Electron capture from Li²⁺ (n = 4) into O⁷⁺ (n = 9)

An electron in ℝ³ has H = −½Δ − 8/r_A − 3/r_B in atomic units, with A and B fixed R apart. In ξ = (r_A+r_B)/R and η = (r_B−r_A)/R, the level 12oσ of OLi¹⁰⁺ has axial angular momentum m = 0, no node in ξ and 11 nodes in η, and 13qσ has one more in η (the names are those of the united atom). How close do their energies E come for 35 ≤ R ≤ 50?

Bounds are rounded outwards (lower ones down, upper ones up). Percentages and the tables' bounds on the gap come from the printed numbers.

A's n = 9 parabolic state with n₁ = 0, n₂ = 8 has E ≈ −32/81 − 3/R − 81/(2R²) − 4617/(8R³), and B's n = 4 state with n₂ = 3 has E ≈ −9/32 − 8/R − 48/R² − 832/(3R³). To order 1/R these uncertified curves meet at 5/(295/2592) = 43.9, and with all their terms at 44.1. Their combinations have 8 + 3 = 11 or 12 nodes in η.

With E = −2p²/R², 2r_Ar_B(H−E) is the sum of X = −∂(ξ²−1)∂ + p²(ξ²−1) − 11Rξ on ξ > 1 and Y = −∂(1−η²)∂ + p²(1−η²) − 5Rη on |η| < 1. Both levels use X's lowest eigenvalue α, with Y's twelfth or 13th β. Those never coincide, so 12oσ and 13qσ can't cross. As α + β grows with p and vanishes at a level, the level is above a trial energy exactly when α + β > 0 there. On Laguerre and Legendre series, X and Y are diagonal plus a sum of squares. Dropping the squares beyond a cut gives exact floors under α and β, and zeroing the coefficients beyond it gives ceilings.
At R = 43 and p = 21.49, 12oσ has α ≤ −441.5 and β ≤ 441.2, so α + β ≤ −0.3, and 13qσ has α ≥ −441.52 and β ≥ 441.72, so α + β ≥ 0.2. In Y, 461.8(1−η²) − 215.0η crests at η = −0.23 with the value 486.8, 45.6 above 12oσ's β ≈ 441.2, so the electron has to tunnel from B to A.

At 43, cuts at N Laguerre and L Legendre terms give:
N | L | 12oσ | 13qσ | apart by at least | time
2 | 20 | [−1.27, −0.49] | [−0.90, −0.44] | overlap | 10 ms
2 | 23 | [−0.705, −0.499] | [−0.656, −0.474] | overlap | 10 ms
3 | 26 | [−0.514, −0.499] | [−0.500, −0.493] | overlap | 10 ms
3 | 29 | [−0.5014, −0.4999] | [−0.4996, −0.4989] | 0.0003 | 10 ms
3 | 32 | [−0.500206, −0.500112] | [−0.499239, −0.499142] | 0.000873 | 20 ms
4 | 35 | [−0.500119, −0.500117] | [−0.499148, −0.499146] | 0.000969 | 20 ms

From 35 to 50 the two trade places. The last column has each one's probability (uncertified) of being on B's side of the crest in Y's potential.
R | 12oσ | 13qσ | gap ≤ | on B
35 | [−0.566, −0.565] | [−0.541, −0.540] | 0.026 | 0.85, 0.19
42 | [−0.5061, −0.5060] | [−0.5036, −0.5035] | 0.0026 | 0.90, 0.10
42.7 | [−0.5018, −0.5017] | [−0.5006, −0.5005] | 0.0013 | 0.71, 0.29
43 | [−0.5001179, −0.5001178] | [−0.4991468, −0.4991467] | 0.000972 | 0.42, 0.58
43.4 | [−0.4984, −0.4983] | [−0.4971, −0.4970] | 0.0014 | 0.10, 0.90
44 | [−0.4961, −0.4960] | [−0.4936, −0.4935] | 0.0026 | 0.02, 0.98
50 | [−0.479, −0.478] | [−0.464, −0.463] | 0.016 | <0.01, >0.99

A table says nothing between its rows, but the product RE falls as R grows, by the virial theorem. So on a stretch [x, y] the gap is at least (y × 13qσ's floor at y − x × 12oσ's ceiling at x)/y. For instance,
on [48.5, 50], (48.5×0.482 − 50×0.464)/50 ≥ 0.00354;
on [47.3, 48.5], (47.3×0.485 − 48.5×0.471)/48.5 ≥ 0.00200;
on [46.36, 47.3], (46.36×0.4882 − 47.3×0.4762)/47.3 ≥ 0.00229;
on [43.006, 43.062], (43.006×0.50008 − 43.062×0.49884)/43.062 ≥ 0.000589;
on [42.95, 43.006], (42.95×0.50037 − 43.006×0.49912)/43.006 ≥ 0.000598;
on [42.891, 42.95], (42.891×0.50068 − 42.95×0.4994)/42.95 ≥ 0.000592;
on [36.8, 38.4], (36.8×0.547 − 38.4×0.521)/38.4 ≥ 0.00320;
on [35, 36.8], (35×0.565 − 36.8×0.53)/36.8 ≥ 0.00736.
35 stretches prove a gap of at least 0.000500, 76 stretches (1.9 s) prove 0.000900, and 144 stretches (3.6 s) prove 0.000955. So the least gap is in [0.000955, 0.000972], which fixes it to 1.8%; its top end is 0.35% of Li²⁺'s n = 4 binding energy.

The slopes of the two series differ by 5/R² + 15/R³ − 899/R⁴ = 0.00263 at R = 43.0. With that, Landau–Zener theory (no bound) gives even odds of capture in one passage at the radial speed π(0.000972)²/(2 ln 2 × 0.00263) = 0.00081.